Contact forces on a line: energy bounds for AAAAABB with masses 1 : 1

Particles on a continuous line, at zero total momentum, have H = Σpᵢ²/2mᵢ − Σgᵢⱼ δ(xᵢ − xⱼ), with ħ = 1, masses m_A = 1 and m_B = 1, and couplings g_AA = 3, g_AB = 3 and g_BB = 1. Like particles are bosons. Bound the bottom E of the spectrum of AAAAABB, and test its stability.

Bounds given as decimals are rounded outwards (lower ones down, upper ones up), and decimal values of ε down. Percentages come from the printed numbers.

Pairs. If the kinetic energy is shared out as Σaᵢⱼpᵢⱼ², with pᵢⱼ conjugate to xᵢ − xⱼ, each attractive pair contributes at least −g²/4a. With μ the reduced mass, the naive a = 1/(12μ) drops the pairs' overall motion, and Hall and Post's a = (mᵢ + mⱼ)/(2μΣm) does not. Their optimized version also mixes spectators' momenta into each pᵢⱼ (particles are numbered alphabetically). Percentages are gaps to the best upper bound, relative to its size.
The attractive pairs AA, AB and BB get a = (1/6, 1/6, 1/6) and E ≥ 10 × (−27/2) + 10 × (−27/2) − 3/2 = −543/2 (129%), or a = (2/7, 2/7, 2/7) and E ≥ 10 × (−63/8) + 10 × (−63/8) − 7/8 = −1267/8 (34%). With p₁₂ = (p₁ − p₂)/2, p₁₆ = (p₁ − p₆)/2 + (1/38)(p₂ + p₃ + p₄ + p₅) + (1/19)p₇ and p₆₇ = (p₆ − p₇)/2, the shares can be a = (0.2942, 0.2945, 0.1005), rounded down, and E ≥ −155.4 (31%).

Orderings. Cut space into the orderings of the particles, and split each contact's g into shares y and y′ for the two orderings that meet there. In one ordering, give the particles numbers u that step up by y from left to right. Completing the squares |∂ᵢΨ + 2mᵢuᵢΨ|², with Σmu shifted to 0, absorbs those shares and leaves the energy ε = −2[Σmu² − (Σmu)²/Σm], so E ≥ min ε. One choice is y = g/2. Another is Barta's, 2mᵢuᵢ = −∂ᵢ ln ψ for ψ = exp(−Σκᵢⱼ|xᵢ − xⱼ|) with κ = μg, and then ε is ψ's local energy. Mirror images are counted together.
Here κ = 3/2 (AA), 3/2 (AB) and 1/2 (BB).
ordering | ε for y = g/2 | 2mu from ψ | its ε
AAAAABB | −768/7 | −9, −6, −3, 0, 3, 7, 8 | −124
AAAABAB | −126 | −9, −6, −3, 0, 4, 6, 8 | −121
AAAABBA | −692/7 | −9, −6, −3, 0, 4, 5, 9 | −124
AAABAAB | −126 | −9, −6, −3, 1, 3, 6, 8 | −118
AAABABA | −126 | −9, −6, −3, 1, 3, 5, 9 | −121
AAABBAA | −654/7 | −9, −6, −3, 1, 2, 6, 9 | −124
AABAAAB | −126 | −9, −6, −2, 0, 3, 6, 8 | −115
AABAABA | −126 | −9, −6, −2, 0, 3, 5, 9 | −118
AABABAA | −126 | −9, −6, −2, 0, 2, 6, 9 | −121
ABAAAAB | −126 | −9, −5, −3, 0, 3, 6, 8 | −112
ABAAABA | −126 | −9, −5, −3, 0, 3, 5, 9 | −115
BAAAAAB | −126 | −8, −6, −3, 0, 3, 6, 8 | −109
Halving is limited by AAAABAB, where u = (0, 3/2, 3, 9/2, 6, 15/2, 9) and E ≥ −2[819/4 − (63/2)²/7] = −126 (6.2%). Barta's choice is limited by AAAAABB, and gives E ≥ −124 (4.6%).

Best shares. Maximizing min ε, with y + y′ ≥ g at each contact, is a convex problem, whose solution is rounded here. The last column compares its multipliers with the orderings' probabilities in the best one-term trial state, each rounded so that they add up to 1.
ordering | y | ε | probability
AAAAABB | 1.5, 1.5, 1.5, 1.5, 1.818, 0.5 | −118.7 | 0.093 / 0.086
AAAABAB | 1.5, 1.5, 1.5, 1.763, 1.182, 1.059 | −118.7 | 0.096 / 0.092
AAAABBA | 1.5, 1.5, 1.5, 1.878, 0.5, 1.941 | −118.7 | 0.089 / 0.085
AAABAAB | 1.5, 1.5, 1.733, 1.237, 1.5, 1.127 | −118.7 | 0.098 / 0.098
AAABABA | 1.5, 1.5, 1.825, 1.122, 1.071, 1.873 | −118.7 | 0.091 / 0.090
AAABBAA | 1.5, 1.5, 1.908, 0.5, 1.929, 1.5 | −118.7 | 0.088 / 0.084
AABAAAB | 1.5, 1.716, 1.267, 1.5, 1.5, 1.179 | −118.7 | 0.100 / 0.103
AABAABA | 1.5, 1.792, 1.175, 1.5, 1.144, 1.821 | −118.7 | 0.094 / 0.095
AABABAA | 1.5, 1.856, 1.092, 1.092, 1.856, 1.5 | −118.7 | 0.045 / 0.045
ABAAAAB | 1.71, 1.284, 1.5, 1.5, 1.5, 1.228 | −118.7 | 0.103 / 0.111
ABAAABA | 1.772, 1.208, 1.5, 1.5, 1.208, 1.772 | −118.7 | 0.049 / 0.051
BAAAAAB | 1.29, 1.5, 1.5, 1.5, 1.5, 1.29 | −118.7 | 0.054 / 0.060
So E ≥ −118.7, and with six decimals in y, E ≥ −118.627 (0.030%, 0.1 s).

Upper bounds. The state exp(−Σ c × gap between neighbours) is continuous if each rate c depends only on the two groups that the gap separates, and an ordering then has weight Π1/c, as does its mirror image.
Barta's ψ has c = 9 (A|AAAABB), 8 (B|AAAAAB), 15 (AA|AAABB), 14 (AB|AAAAB), 15 (BB|AAAAA), 18 (AAA|AABB), 17 (AAB|AAAB) and 18 (ABB|AAAA), and the weighted mean of its ε gives E ≤ −118.4. Rates (8.9, 8.2, 15, 14, 15, 18, 17, 18) give −118.502, and a sum of six such terms gives −118.592 (1.6 s).

Result. The same method bounds the fragments, whose energies are the break-up thresholds. For the whole cluster, −118.627 ≤ E ≤ −118.592. The thresholds obey E(AAAAAB) ≥ −78.750, E(AAAABB) ≥ −72.401, E(AAAAB) + E(AB) ≥ −47.250 and E(AAAAA) + E(BB) ≥ −45.250, and the rest are no lower than the last, so AAAAABB is stable by at least 39.